Local energies for the quantum Blume–Capel model on a triangle

The bonds ⟨ij⟩ are 1–2, 1–3, 2–3. For spins 1, H = Σ J SᵢᶻSⱼᶻ + Σ D (Sᵢᶻ)² − Σ h Sᵢˣ. Enclose the lowest eigenvalue E₀ for
  (a) J = −1; D = 2; h = 4
  (b) J = 1; D = 3; h = 4
  (c) J = −1; D = 3; h = 2

Bounds are rounded outwards (lower ones down, upper ones up). Percentages come from the rounded numbers as printed.

(a) To avoid roots, write each coefficient as ψ times √2 for every site with Sᶻ = 0. No off-diagonal element is positive, so by Perron–Frobenius some ground state is nonnegative and has every symmetry. Up to the site permutations (1 2 3) and (1 2), and flipping all spins, the amplitudes (with their weights) are ψ₁ on ↑↑↑ (2), ψ₂ on ↑↑0 (12), ψ₃ on ↑↑↓ (6), ψ₄ on ↑00 (24), ψ₅ on ↑0↓ (12), ψ₆ on 000 (8). The weight w counts the configurations that share an amplitude, times 2 for each site with Sᶻ = 0. H is symmetric for the squared norm Σ wψ², and ⟨H⟩ = Σ wψ(Hψ)/Σ wψ². On the amplitudes, H acts as
  (Hψ)₁ = 3ψ₁ − 12ψ₂
  (Hψ)₂ = −2ψ₁ + 3ψ₂ − 2ψ₃ − 8ψ₄
  (Hψ)₃ = −4ψ₂ + 7ψ₃ − 8ψ₅
  (Hψ)₄ = −4ψ₂ + 2ψ₄ − 4ψ₅ − 4ψ₆
  (Hψ)₅ = −4ψ₃ − 8ψ₄ + 5ψ₅
  (Hψ)₆ = −12ψ₄
The row sums are −9, −9, −5, −10, −7, −12, so E₀ ≥ −12 (Gershgorin).

For any positive ψ, the lowest level is a weighted average of the entry-by-entry ratios Hψ/ψ, as the overlap of ψ with that nonnegative ground state shows. So the least ratio is a lower bound (Barta), while ⟨H⟩ is an upper bound. ψ = (4, 4, 3, 4, 3, 5) gives Hψ = (−36, −34, −19, −40, −29, −48), with ratios of about −9, −8.5, −6.33, −10, −9.67, −9.6. The least gives E₀ ≥ −10, and ⟨H⟩ = (−288 − 1632 − 342 − 3840 − 1044 − 1920)/(32 + 192 + 54 + 384 + 108 + 200) = −4533/485 ≤ −9.3463.

ψ = (7, 7, 5, 8, 6, 10) gives Hψ = (−63, −67, −41, −76, −54, −96), with ratios of about −9, −9.57, −8.2, −9.5, −9, −9.6. The least gives E₀ ≥ −48/5 = −9.6, and ⟨H⟩ = (−882 − 5628 − 1230 − 14592 − 3888 − 7680)/(98 + 588 + 150 + 1536 + 432 + 800) = −8475/901 ≤ −9.4062.

ψ = (59, 61, 40, 70, 50, 89) gives Hψ = (−555, −575, −364, −660, −470, −840), with ratios of about −9.41, −9.43, −9.1, −9.43, −9.4, −9.44. The least gives E₀ ≥ −840/89 ≥ −9.4383, and ⟨H⟩ = (−65490 − 420900 − 87360 − 1108800 − 282000 − 598080)/(6962 + 44652 + 9600 + 117600 + 30000 + 63368) ≤ −9.4151.

Hence −9.4383 ≤ E₀ ≤ −9.4151, a gap of 0.25% of the trial energy's depth below the best unsymmetrized configuration (at 0). Numerically (uncertified) E₀ ≈ −9.4154, so the lower bound has 99% of the slack.

(b) Now
  (Hψ)₁ = 12ψ₁ − 12ψ₂
  (Hψ)₂ = −2ψ₁ + 7ψ₂ − 2ψ₃ − 8ψ₄
  (Hψ)₃ = −4ψ₂ + 8ψ₃ − 8ψ₅
  (Hψ)₄ = −4ψ₂ + 3ψ₄ − 4ψ₅ − 4ψ₆
  (Hψ)₅ = −4ψ₃ − 8ψ₄ + 5ψ₅
  (Hψ)₆ = −12ψ₄
The row sums are 0, −5, −4, −9, −7, −12, so E₀ ≥ −12.

ψ = (2, 2, 2, 3, 3, 4) gives Hψ = (0, −18, −16, −27, −17, −36), with ratios of about 0, −9, −8, −9, −5.67, −9. The least gives E₀ ≥ −9, and ⟨H⟩ = (−432 − 192 − 1944 − 612 − 1152)/(8 + 48 + 24 + 216 + 108 + 128) = −57/7 ≤ −8.1428.

ψ = (4, 6, 5, 9, 7, 13) gives Hψ = (−24, −48, −40, −77, −57, −108), with ratios of about −6, −8, −8, −8.56, −8.14, −8.31. The least gives E₀ ≥ −77/9 ≥ −8.5556, and ⟨H⟩ = (−192 − 3456 − 1200 − 16632 − 4788 − 11232)/(32 + 432 + 150 + 1944 + 588 + 1352) ≤ −8.3370.

ψ = (24, 40, 33, 62, 47, 89) gives Hψ = (−192, −330, −272, −518, −393, −744), with ratios of about −8, −8.25, −8.24, −8.35, −8.36, −8.36. The least gives E₀ ≥ −393/47 ≥ −8.3618, and ⟨H⟩ = (−9216 − 158400 − 53856 − 770784 − 221652 − 529728)/(1152 + 19200 + 6534 + 92256 + 26508 + 63368) ≤ −8.3420.

Hence −8.3618 ≤ E₀ ≤ −8.3420, a gap of 0.24% of the trial energy's depth below the best unsymmetrized configuration (at 0). Numerically E₀ ≈ −8.3422, so the lower bound has 99% of the slack.

(c) Now
  (Hψ)₁ = 6ψ₁ − 6ψ₂
  (Hψ)₂ = −ψ₁ + 5ψ₂ − ψ₃ − 4ψ₄
  (Hψ)₃ = −2ψ₂ + 10ψ₃ − 4ψ₅
  (Hψ)₄ = −2ψ₂ + 3ψ₄ − 2ψ₅ − 2ψ₆
  (Hψ)₅ = −2ψ₃ − 4ψ₄ + 7ψ₅
  (Hψ)₆ = −6ψ₄
The row sums are 0, −1, 4, −3, 1, −6, so E₀ ≥ −6.

ψ = (2, 2, 1, 3, 2, 5) gives Hψ = (0, −5, −2, −9, 0, −18), with ratios 0, −2.5, −2, −3, 0, −3.6. The least gives E₀ ≥ −18/5 = −3.6, and ⟨H⟩ = (−120 − 12 − 648 − 720)/(8 + 48 + 6 + 216 + 48 + 200) = −750/263 ≤ −2.8517.

ψ = (4, 6, 3, 10, 5, 19) gives Hψ = (−12, −17, −2, −30, −11, −60), with ratios of about −3, −2.83, −0.67, −3, −2.2, −3.16. The least gives E₀ ≥ −60/19 ≥ −3.1579, and ⟨H⟩ = (−96 − 1224 − 36 − 7200 − 660 − 9120)/(32 + 432 + 54 + 2400 + 300 + 2888) = −9168/3053 ≤ −3.0029.

ψ = (15, 22, 9, 38, 17, 75) gives Hψ = (−42, −66, −22, −114, −51, −228), with ratios of about −2.8, −3, −2.44, −3, −3, −3.04. The least gives E₀ ≥ −3.04, and ⟨H⟩ = (−1260 − 17424 − 1188 − 103968 − 10404 − 136800)/(450 + 5808 + 486 + 34656 + 3468 + 45000) ≤ −3.0160.

Hence −3.04 ≤ E₀ ≤ −3.0160, a gap of 0.80% of the trial energy's depth below the best unsymmetrized configuration (at 0). Numerically E₀ ≈ −3.0163, so the lower bound has 99% of the slack.